Bound states of a network with four attractive vertices and two leads

The wires are BE, CD, IL, JK of length 1; DK, FG of length 2; AB, BC, EF, EH, HI, IJ of length 3. Half-infinite leads start at D and H. A continuous ψ has the energy ∫ψ′² + Σαψ(vertex)², with α = −1 at B, H, I and K; α = 0 at A, G and L; α = 2 at C, D, E, F and J. Count the levels λ = −κ² below the continuum, and bound them.

Bounds on λ and κ are rounded outwards (lower ones down, upper ones up), and for the supersolution κ coth κℓ is rounded down and κ/sinh κℓ up. Percentages and factors come from the printed bounds, and are rounded up.

For given vertex values, named after the vertices, the least energy is approached with ψ linear on the wires and nearly constant on the leads:

A²/3 + 2B²/3 + 10C²/3 + 7D²/2 + 11E²/3 + 17F²/6 + G²/2 − H²/3 + 2I²/3 + 10J²/3 + K²/2 + L² − 2AB/3 − 2BC/3 − 2BE − 2CD − DK − 2EF/3 − 2EH/3 − FG − 2HI/3 − 2IJ/3 − 2IL − 2JK
= (1/3)(A − B)² + (1/2)(G − F)² + (7/3)(F − E/7)² + (L − I)² + (1/3)(B − C − 3E)² + 3(C − D/3 − E/3)² + (19/6)(D − 2E/19 − 3K/19)² + (100/399)(E − 133H/100 − 21K/100)² − (233/300)(H + 100I/233 + 21K/233)² − (133/699)(I + 233J/133 − 3K/19)² + (521/133)(J − 140K/521)² + (72/521)K².

With two negative squares, there are exactly two negative levels.

Cutting every wire at its midpoint lowers all levels, and forcing ψ = 0 at a vertex's neighbours raises the lowest. Either way, each attractive vertex is left at the centre of a star, whose κ solves one equation.

vertex | cut star | pinned star
B, I | κ[tanh(κ/2) + 2 tanh(3κ/2)] = 1, κ ≤ 0.589 | unbound: Σ1/ℓ = 5/3 ≥ 1
H | κ[1 + 2 tanh(3κ/2)] = 1, κ ≤ 0.457 | κ[1 + 2 coth(3κ)] = 1, κ ≥ 0.23
K | κ[tanh(κ/2) + tanh(κ)] = 1, κ ≤ 0.888 | unbound: Σ1/ℓ = 3/2 ≥ 1

So −0.789 ≤ λ₁ ≤ −0.0529.

For given vertex values, the least energy plus κ²∫ψ² is a quadratic form. Its matrix Q has the diagonal α + κ×(leads) + Σκ coth κℓ and the off-diagonals −κ/sinh κℓ. At κ = 0.44, (κ coth κℓ, κ/sinh κℓ) is (1.063, 0.969) for ℓ = 1; (0.622, 0.441) for ℓ = 2; (0.507, 0.254) for ℓ = 3. Rounded down and applied to (2, 3, 1, 1, 2, 1, 1, 14, 23, 3, 5, 21), Q gives

A: 0.507×2 − 0.254×3 = 0.252
B: 1.077×3 − 0.254×(2 + 1) − 0.969×2 = 0.531
C: 3.570×1 − 0.254×3 − 0.969×1 = 1.839
D: 4.125×1 − 0.969×1 − 0.441×5 = 0.951
E: 4.077×2 − 0.969×3 − 0.254×(1 + 14) = 1.437
F: 3.129×1 − 0.254×2 − 0.441×1 = 2.18
G: 0.622×1 − 0.441×1 = 0.181
H: 0.454×14 − 0.254×(2 + 23) = 0.006
I: 1.077×23 − 0.254×(14 + 3) − 0.969×21 = 0.104
J: 3.570×3 − 0.254×23 − 0.969×5 = 0.023
K: 0.685×5 − 0.441×1 − 0.969×3 = 0.077
L: 1.063×21 − 0.969×23 = 0.036

Such a positive vector with no negative row (a supersolution) makes Q positive semidefinite, so λ₁ ≥ −0.1936. In general Q has one negative pivot for each level below −κ². Take the pivots from A to L.

At κ = 0.435 they are 0.504, 0.942, 3.50, 3.85, 3.05, 3.10, 0.557, 0.422, 0.917, 3.50, 0.363, 0.0013, and at 0.434 the negative one is L's −0.0030, so −0.18923 ≤ λ₁ ≤ −0.18835.
At κ = 0.126 they are 0.349, 0.400, 3.09, 3.32, 0.981, 2.75, 0.422, −0.289, 1.07, 3.26, 0.138, 0.0031, and at 0.125 the negative ones are H's −0.29 and L's −0.00086, so −0.01588 ≤ λ₂ ≤ −0.01562.

Against those upper bounds, κ² of the deepest cut stars overstates the binding energies by at most a factor of 4.2 and a factor of 23, and the supersolution, with κ set just above the numerical ground state's, overstates the first by at most 2.8%.